Temple's bound for Li₂H₅¹⁰⁺ as a piece of the simple cubic lattice

Nuclei 1–7, of charges 1, 1, 1, 1, 1, 3, 3, are fixed at (0,0,0), (0,1,0), (1,0,0), (1,1,0), (1,1,1), (1,2,1) and (2,1,1), in units of 0.6. An electron in ℝ³, at distances r₁, …, r₇ from them, has H = −½Δ − 1/r₁ − … − 1/r₅ − 3/r₆ − 3/r₇ in atomic units. We enclose its ground energy E from a trial function's mean ⟨H⟩ and variance σ².

Bounds are rounded outwards (lower ones down, upper ones up), and gaps come from the printed numbers. Each basis's ⟨H⟩ and Eckart's numerator are rounded up, and ρ and Eckart's denominator down.

The point group Cs makes the sites within {2,3} and {6,7} equivalent. The distances, which the sums use unrounded, are
site | to 1 | to 2 | to 3 | to 4 | to 5 | to 6 | to 7 | others' charge/distance, summed | ⟨H⟩ in its 1s orbital
1 | 0 | 0.6 | 0.6 | 0.849 | 1.04 | 1.47 | 1.47 | 9.56 | −7.27
2 | 0.6 | 0 | 0.849 | 0.6 | 0.849 | 1.04 | 1.34 | 10.8 | −7.81
4 | 0.849 | 0.6 | 0.6 | 0 | 0.6 | 0.849 | 0.849 | 13.2 | −8.55
5 | 1.04 | 0.849 | 0.849 | 0.6 | 0 | 0.6 | 0.6 | 15.0 | −8.82
6 | 1.47 | 1.04 | 1.34 | 0.849 | 0.6 | 0 | 0.849 | 8.77 | −13.0

The ground state has no node, so the group leaves it unchanged, and all trial functions below are invariant too. If ρ is at most the next level of that symmetry, then ⟨(H−E)(H−ρ)⟩ ≥ 0, so E ≥ ⟨H⟩ − σ²/(ρ − ⟨H⟩) once ⟨H⟩ < ρ. Birman–Schwinger with N Sturmian shells on each of the 7 sites and a bounded tail certifies these floors under the first three such levels:
N | lowest | second | third | time
2 | −17.4 | −12.6 | −10.6 | 20 ms
4 | −15.1 | −10.8 | −8.61 | 40 ms
6 | −14.9 | −10.7 | −8.55 | 0.1 s
8 | −14.9 | −10.7 | −8.54 | 0.6 s
10 | −14.84 | −10.61 | −8.535 | 2.8 s
So take ρ = −10.7.

As a first trial function u, add up
−e^(−1.2rᵢ²) + e^(−10rᵢ²) for i = 2,3;
2e^(−1.2r₄²) + 3e^(−10r₄²);
3e^(−1.2r₅²) + 6e^(−10r₅²);
e^(−1.2rᵢ²) + 10e^(−10rᵢ²) for i = 6,7.
With T = −½Δ and V = T − H, normalized u has ⟨T⟩ = 3.96, ⟨V⟩ = 18.11, ‖Tu‖² = 60.3, 2⟨Tu,Vu⟩ = 219.7 and ⟨V²⟩ = 390.6. So ⟨H⟩ is in [−14.15, −14.14] and σ² = ‖Hu‖² − ⟨H⟩² ≈ 60.3 − 219.7 + 390.6 − 200.1, from unrounded integrals, is at most 31.1, which gives E ≥ −14.15 − 31.1/3.44 ≥ −23.2.

Now give each site Gaussians with exponents 0.25×2.5ʲ, j = 0–31 for s, 1–10 for p, 1–6 for d and 2–4 for f, and keep their combinations of that symmetry; the interval integrals take 20 s. Temple uses the Ritz vector, and Lehmann's bound is Temple's maximized over the basis, which grows in j or in angular momentum, whichever gives the smaller σ². The split is the percentage of σ² within 0.04 of a site, from 0.04 to 0.4, and beyond 0.4 (uncertified).
basis | size | ⟨H⟩ | σ² ≤ | split | Temple | Lehmann | its gap/(−E)
s, j≤3 | 20 | −14.37 | 23.0 | 38/52/10 | −20.7 | −17.9 | 24%
s, j≤6 | 35 | −14.66 | 15.1 | 76/18/6 | −18.5 | −16.7 | 14%
s, j≤10 | 55 | −14.674 | 4.80 | 53/29/18 | −15.89 | −15.59 | 6.2%
s, j≤15 | 80 | −14.674 | 2.55 | 12/54/34 | −15.32 | −15.22 | 3.7%
sp, j≤15 | 200 | −14.8059 | 0.342 | 75/16/9 | −14.890 | −14.873 | 0.45%
sp, j≤20 | 225 | −14.8059 | 0.113 | 24/48/28 | −14.834 | −14.829 | 0.16%
spd, j≤20 | 339 | −14.80824 | 0.0291 | 90/7/3 | −14.8154 | −14.8150 | 0.046%
spd, j≤25 | 364 | −14.80824 | 0.00573 | 48/34/18 | −14.8097 | −14.8095 | 0.0085%
spdf, j≤25 | 442 | −14.808272 | 0.00316 | 86/9/5 | −14.80905 | −14.80901 | 0.0050%
spdf, j≤31 | 472 | −14.808272 | 0.000679 | 32/44/24 | −14.80844 | −14.80842 | 0.0010%
In the last row Temple's bound is 0.000679/4.11 ≈ 0.00017 under ⟨H⟩, and beats the Sturmian floor −14.84.

Raising the top exponent from 2.3×10⁷ to 2.2×10⁹ divides σ² by 5.1 and lifts Temple's bound by 0.0057, while the unrounded ⟨H⟩ moves by less than 10⁻⁹. A missing cusp costs variance in proportion to (charge × ψ)² at the site. The best ψ has |ψ| = 0.11 at {1}, |ψ| = 0.24 at {2,3}, |ψ| = 0.67 at {4}, |ψ| = 1.2 at {5} and |ψ| = 1.9 at {6,7}, which, counting every site, predicts shares of <1%, <1%, 1%, 2% and 97%; within 0.04 of the sites, the row spd, j≤20 has <1%, <1%, 1%, 2% and 97%. In the row s, j≤6, Lehmann's vector cuts Temple's error, measured from −14.808272, 2.0-fold although only 62% of it is the wanted state; 36% is the last row's second Ritz state, at −10.6.

Leaving out some of the 472 functions moves the two unrounded bounds as follows:
left out | ⟨H⟩ rises by | Lehmann falls by
j>10 | 3.9×10⁻⁵ | 0.29
exponents up to 0.625 | 2.4×10⁻⁶ | 1.4×10⁻⁵
p | 0.0030 | 0.052
d | 0.0012 | 0.0094
f | 3.2×10⁻⁵ | 0.00049
those on {1} | 5.0×10⁻⁵ | 0.00095
those on {2,3} | 0.00043 | 0.0051
those on {4} | 0.0013 | 0.022
those on {5} | 0.0050 | 0.16
those on {6,7} | 0.25 | 0.45

With ρ = −12.6 from N = 2, Temple's last gap would be 0.00031 in place of 0.00017. Ignoring symmetry, ρ couldn't exceed the first excited level, about −11.25 (uncertified), which would widen the gap at least 1.1-fold. Lehmann's method with two levels under ρ = −8.54 gives E ≥ −14.80837. Its floor for the second level of this symmetry, with the second Ritz value, puts that level in [−10.59224, −10.59206], which is [4.21603, 4.21631] above E. By Eckart's inequality, at most (⟨H⟩ − E)/(ρ − E) ≤ 9.8×10⁻⁵/4.10 ≤ 2.4×10⁻⁵ of the last Ritz vector's squared norm lies outside the true state. Altogether −14.80837 ≤ E ≤ −14.808272.